Ising model on the Lieb lattice, with J₁, J₂ and Y

The infinite Lieb lattice consists of the integer points (x, y) with no odd coordinate (type A) or one (type B), with metric R² = x² + y². Each site has a spin σ = ±1, and H = Σ J σᵢσⱼ + Σ Y σᵢσⱼσₖσₗ, counting each pair once, with couplings labelled by symmetry class. Y acts on every image of the 4-site cluster (−1,0), (0,0), (1,0), (0,1) (4/3 per site).

class | R² | example | pairs per site
1 | 1 | (0,0) to (1,0), A–B | 4/3
2 | 2 | (1,0) to (0,1), B–B | 4/3

Bound the ground-state energy per site, E₀, for (J₁, J₂, Y) = (2, 2, −1), (3, 1, −1), (−4, 1, 1) and (−6, 1, 1).

With spatial averages C = ⟨σᵢσⱼ⟩ and U = ⟨σᵢσⱼσₖσₗ⟩, the energy per site is E = (4/3)J₁C₁ + (4/3)J₂C₂ + (4/3)YU. An inequality that holds in every state of a small cluster can be averaged over all the cluster's symmetry images. That makes it a linear constraint on these moments in any configuration, periodic or not. Below, a, b, c, … are the values on a cluster's sites, in order, and brackets give the classes of their pairs. Each step adds a constraint that the last optimum violates, and minimizes E again. The steps were picked from a wider search, with the final certificate known.

For (2, 2, −1), E = (8/3)C₁ + (8/3)C₂ − (4/3)U. Term by term, E ≥ −20/3 at the moments (C₁, C₂, U) = (−1, −1, 1).
On the right triangle a (0,0), b (1,0), c (0,1) [ab, ac in class 1; bc in 2], ⟨(a+b+c)²⟩ = 3 + 4C₁ + 2C₂ ≥ 1, as the sum is odd, so L₁ = 1 + 2C₁ + C₂ ≥ 0. It was −2 at the last optimum; now linear programming gives E ≥ −4 at (0, −1, 1).
On the 4-site cluster a (−1,0), b (0,0), c (1,0), d (0,1), add these lines, whose means follow the arrows:
  −(ab + bc) → −2C₁
  ad + cd → 2C₂
  −2abcd → −2U
Over 2⁴ states the least sum is −2, so L₂ = 1 − C₁ + C₂ − U ≥ 0. It was −1; now E ≥ −28/9 at (−1/3, −1/3, 1).
On the centred square a (0,−1), b (−1,0), c (0,0), d (1,0), e (0,1), add:
  ab + ad + be + de → 4C₂
  −2(abcd + abce + acde + bcde) → −8U
Over 2⁵ states the least sum is −4, so L₃ = 1 + C₂ − 2U ≥ 0. It was −4/3; now E ≥ −8/3 at (0, −1, 0).
The certificate is E + 8/3 = (4/3)L₁ + (2/3)L₃ + (2/3)(1 + C₂), in which no term is negative. From above, a search of periodic cells suggests σ = −1 only where y ≡ 1 mod 2 (3-site cell). Per cell 2 of 4 and 4 of 4 pairs are antiparallel, which matches the optimum, so E₀ = −8/3.
Relative to the ordering energy (a uniformly random configuration’s energy minus this one’s), 8/3, the gap went 150%, 50%, 17%, 0, and dropping one constraint reopens it to 100% (L₁) or 17% (L₃). In this structure (0,0) and its periodic copies can each change at no cost, and no two share a term, so the residual entropy is at least (1/3) ln 2 per site.

For (3, 1, −1), E = 4C₁ + (4/3)C₂ − (4/3)U. With L₁ to L₃, E ≥ −4 at (−1, 1, 1).
On the sites of L₂, add:
  ab + bc → 2C₁
  −(ad + cd) → −2C₂
  −2abcd → −2U
Over 2⁴ states the least sum is −2, so L₄ = 1 + C₁ − C₂ − U ≥ 0. It was −2; now E ≥ −8/3 at (−1/2, 0, 1/2).
The certificate is E + 8/3 = (5/3)L₁ + (1/3)L₃ + (2/3)L₄. Take σ = −1 only at (0,0), (0,1), (0,2), with periods (2,2), (2,−2) (6-site √2×√2 cell). Per cell 6 of 8 and 4 of 8 pairs are antiparallel, which matches the optimum, so E₀ = −8/3.
Relative to the ordering energy, 8/3, the gap went 50%, 0, and dropping one constraint reopens it to 100% (L₁), 17% (L₃) or 50% (L₄). For general couplings the multipliers are (3J₁ + 2J₂ + Y)/6 on L₁, (2J₂ − J₁ − 3Y)/6 on L₃ and (J₁ − 2J₂ − Y)/3 on L₄. Varying Y alone, the proof holds for −11 ≤ Y ≤ −1/3. Below −11 the structure is beaten by σ = +1 everywhere, with moments (1, 1, 1). Above −1/3 it is beaten by σ = −1 on type A and σ = +1 on type B, with moments (−1, 1, −1).

For (−4, 1, 1), E = −(16/3)C₁ + (4/3)C₂ + (4/3)U. With L₁ to L₄, E ≥ −8 at (1, −1, −1).
On the sites of L₁, (b+c−a)² ≥ 1 gives L₅ = 1 − 2C₁ + C₂ ≥ 0. It was −2; now E ≥ −16/3 at (1, 1, −1).
On the sites of L₂, add:
  −(ab + bc) → −2C₁
  −(ad + cd) → −2C₂
  2abcd → 2U
Over 2⁴ states the least sum is −2, so L₆ = 1 − C₁ − C₂ + U ≥ 0. It was −2; now E ≥ −32/9 at (1/3, −1/3, −1).
On the sites of L₃, add:
  ab + ad + be + de → 4C₂
  2(abcd + abce + acde + bcde) → 8U
Over 2⁵ states the least sum is −4, so L₇ = 1 + C₂ + 2U ≥ 0. It was −4/3; now E ≥ −10/3 at (1/2, 0, −1/2).
The certificate is E + 10/3 = (13/6)L₅ + L₆ + (1/6)L₇. Take σ = +1 only at (0,1), with periods (2,2), (2,−2) (6-site √2×√2 cell). Per cell 2 of 8 and 4 of 8 pairs are antiparallel, which matches the optimum, so E₀ = −10/3.
Relative to the ordering energy, 10/3, the gap went 140%, 60%, 6.7%, 0, and dropping one constraint reopens it to 87% (L₅), 60% (L₆) or 6.7% (L₇). The simpler choice of σ = +1 everywhere has moments (1, 1, 1), so the certificate's nonzero term is L₇ = 4, and it lies (1/6)·4 = 2/3 above the lower bound.

For (−6, 1, 1), E = −8C₁ + (4/3)C₂ + (4/3)U. With L₁ to L₇, E ≥ −16/3 at (1, 1, 1).
The certificate is E + 16/3 = (8/3)L₅ + (4/3)L₆ + (4/3)(1 − C₁). Take σ = +1 everywhere. Per cell 0 of 4 and 0 of 4 pairs are antiparallel, which matches the optimum, so E₀ = −16/3.
Relative to the ordering energy, 16/3, dropping one constraint reopens the gap to 67% (L₅) or 50% (L₆). As U = 1 + L₅ + L₆ − 3(1 − C₁), and U ≤ 1 always, any configuration within ε of E₀ has 1 − (9/4)ε ≤ U ≤ 1.

The searches whose results were kept took 0.3 s.